Eight strictly correlated electrons in a harmonic dot

In the continuous plane, eight electrons have the angle-averaged density ρ of oscillator orbitals of unit length. By radial nodes and angular momentum, the occupations are 1 in (0, 0), 2 in (0, 1), 1 in (1, 0), 2 in (0, 2) and 2 in (1, 1). Pairs at distance d repel with w = 1/d. V is the least mean repulsion of any plan, a joint distribution of the 8 positions with density ρ.

Bounds on V are rounded outwards (lower ones down, upper ones up), and percentages come from the printed numbers unless stated otherwise.

A first bound uses only ∫r²ρ = 1·1 + 2·2 + 1·3 + 2·3 + 2·4 = 22. As Σ_{i<j} d² = 8Σ|r_i|² − |Σr_i|², the mean d² of the 28 pairs is at most (2/7)·22 ≈ 6.29, and since w is falling and convex in d², V is at least 28 times w at that d²: V ≥ 11.1.

Upper bounds. The mean number N(r) within r is 1, 2, … at r = 0.674, 0.969, 1.24, 1.50, 1.75, 2.01, 2.33. Cut ρ into 1600 thin annuli of equal weight, deal them into 200 equally likely configurations, optimize each one's angles and rotate it at random. Placing electrons at N(r) = t, 1 + t, 2 + t, … for 0 < t < 1 gives V ≤ 13.8672, the zigzag t, 2 − t, 2 + t, 4 − t, 4 + t, … gives 13.8039, and annealing the deal gives 13.7879 (4 s).

Lower bounds. Suppose w ≥ g = u(r) + u(r′) + Σ_{l≤L} K_l(r, r′) cos lθ at all radii and mutual angles θ, where each kernel K_l is positive semidefinite. Summed over all pairs and self-pairs, its term is a sum of squared multipole moments, which average at least those of ρ (zero for l > 0). So V ≥ 7∫ρu + ½∬ρρK₀ − ½Σ∫ρK_l(r, r). A semidefinite program finds g in 18 radial splines, and interval arithmetic checks it everywhere, lowering it slightly where needed. Gaps to the best plan are relative to its repulsion:
L | unknowns | V ≥ | gap | time | g at r = r′ = 1.5
0 | 171 | 10.2908 | 25% | 5 s | 0.333
1 | 342 | 12.8034 | 7.1% | 7 s | 0.468 + 0.187 cos θ
2 | 513 | 13.5389 | 1.8% | 8 s | 0.542 + 0.289 cos θ + 0.080 cos 2θ
3 | 684 | 13.7416 | 0.34% | 8 s | 0.586 + 0.354 cos θ + 0.128 cos 2θ + 0.035 cos 3θ
4 | 855 | 13.7722 | 0.11% | 11 s | 0.608 + 0.386 cos θ + 0.153 cos 2θ + 0.053 cos 3θ + 0.011 cos 4θ
6 | 1197 | 13.7726 | 0.11% | 14 s | 0.608 + 0.388 cos θ + 0.154 cos 2θ + 0.053 cos 3θ + 0.012 cos 4θ
Terms of g under 0.0005 in size are left out.

So 13.7726 ≤ V ≤ 13.7879. What follows is uncertified. In the best plan, multipole fluctuations account for 9% of the unrounded gap (l = 0), 16% (l = 1), 6% (l = 2) and 5% (l = 3). The rest is any other l, w − g on the plan's pairs, and discretization.

The bound's derivative approximates the Kantorovich potential v = δV/δρ; a trap −v would balance the repulsion. The last three columns are averages over the best plan, for an electron at r and for the count within r:
r | N(r) | ρ | v − v(2.8) | r² × outward force | distance to nearest neighbour | count's variance
0.31 | 0.20 | 0.68 | 2.71 | 0.04 | 1.2 | 0.16
0.53 | 0.61 | 0.72 | 2.58 | 0.20 | 1.3 | 0.24
0.79 | 1.37 | 0.68 | 2.36 | 0.65 | 1.3 | 0.23
1 | 2.11 | 0.59 | 2.12 | 1.25 | 1.3 | 0.22
1.2 | 2.86 | 0.50 | 1.86 | 1.93 | 1.3 | 0.27
1.4 | 3.61 | 0.43 | 1.59 | 2.68 | 1.4 | 0.64
1.6 | 4.39 | 0.39 | 1.32 | 3.53 | 1.4 | 0.68
1.8 | 5.18 | 0.35 | 1.05 | 4.25 | 1.5 | 1.14
2 | 5.95 | 0.29 | 0.798 | 4.80 | 1.5 | 0.50
2.2 | 6.63 | 0.22 | 0.568 | 5.25 | 1.6 | 0.32
2.5 | 7.37 | 0.12 | 0.261 | 5.77 | 1.8 | 0.29
2.8 | 7.76 | 0.049 | 0 | 6.16 | 2.1 | 0.19

How closely the rounded series for g follow w at r = r′ = 1.5 (rounded and not yet lowered, they can slightly exceed it):
θ | w | L = 1 | L = 2 | L = 4 | L = 6
15° | 2.554 | 0.649 | 0.890 | 1.156 | 1.160
30° | 1.288 | 0.630 | 0.832 | 1.013 | 1.015
45° | 0.871 | 0.600 | 0.746 | 0.832 | 0.833
60° | 0.667 | 0.562 | 0.647 | 0.666 | 0.666
75° | 0.548 | 0.516 | 0.548 | 0.543 | 0.544
90° | 0.471 | 0.468 | 0.462 | 0.466 | 0.466
105° | 0.420 | 0.420 | 0.398 | 0.419 | 0.418
120° | 0.385 | 0.375 | 0.358 | 0.386 | 0.384
150° | 0.345 | 0.306 | 0.332 | 0.345 | 0.343
180° | 0.333 | 0.281 | 0.333 | 0.333 | 0.333

Each program's dual is a relaxed pair distribution. In any plan 8 + 2⟨Σ_{i<j} cos lθ⟩ is a mean square, but these distributions need to keep it nonnegative only for l ≤ L:
l | L = 1 | L = 2 | L = 4 | L = 6 | plan
1 | 0.4 | 0.1 | 0.03 | 0.03 | 0.03
2 | −42 | 1.8 | 1.5 | 1.5 | 1.8
3 | 29 | −30 | 2.6 | 2.7 | 1.3
4 | 45 | 34 | 0.3 | 0.4 | 1.1
5 | −20 | 7 | 7 | 8 | 5
6 | −14 | 29 | 25 | 25 | 23

Some of the plan's configurations, as radii and angles from the outermost, with their repulsion before rounding:
3.0 at 0°, 1.6 at 178°, 1.5 at 119°, 1.5 at 295°, 1.5 at 237°, 1.5 at 61°, 0.94 at 357°, 0.22 at 177°: repulsion 14.0
2.7 at 0°, 2.4 at 79°, 1.8 at 250°, 1.7 at 184°, 1.3 at 313°, 1.1 at 122°, 0.90 at 34°, 0.38 at 228°: repulsion 13.7
2.4 at 0°, 2.3 at 76°, 1.9 at 251°, 1.8 at 183°, 1.2 at 311°, 1.1 at 124°, 0.81 at 36°, 0.48 at 220°: repulsion 13.8
2.5 at 0°, 2.1 at 117°, 2.0 at 287°, 1.8 at 185°, 1.4 at 55°, 0.99 at 240°, 0.78 at 338°, 0.57 at 132°: repulsion 13.8
2.1 at 0°, 2.1 at 73°, 2.1 at 252°, 2.0 at 180°, 1.2 at 307°, 1.1 at 126°, 0.69 at 36°, 0.64 at 217°: repulsion 13.8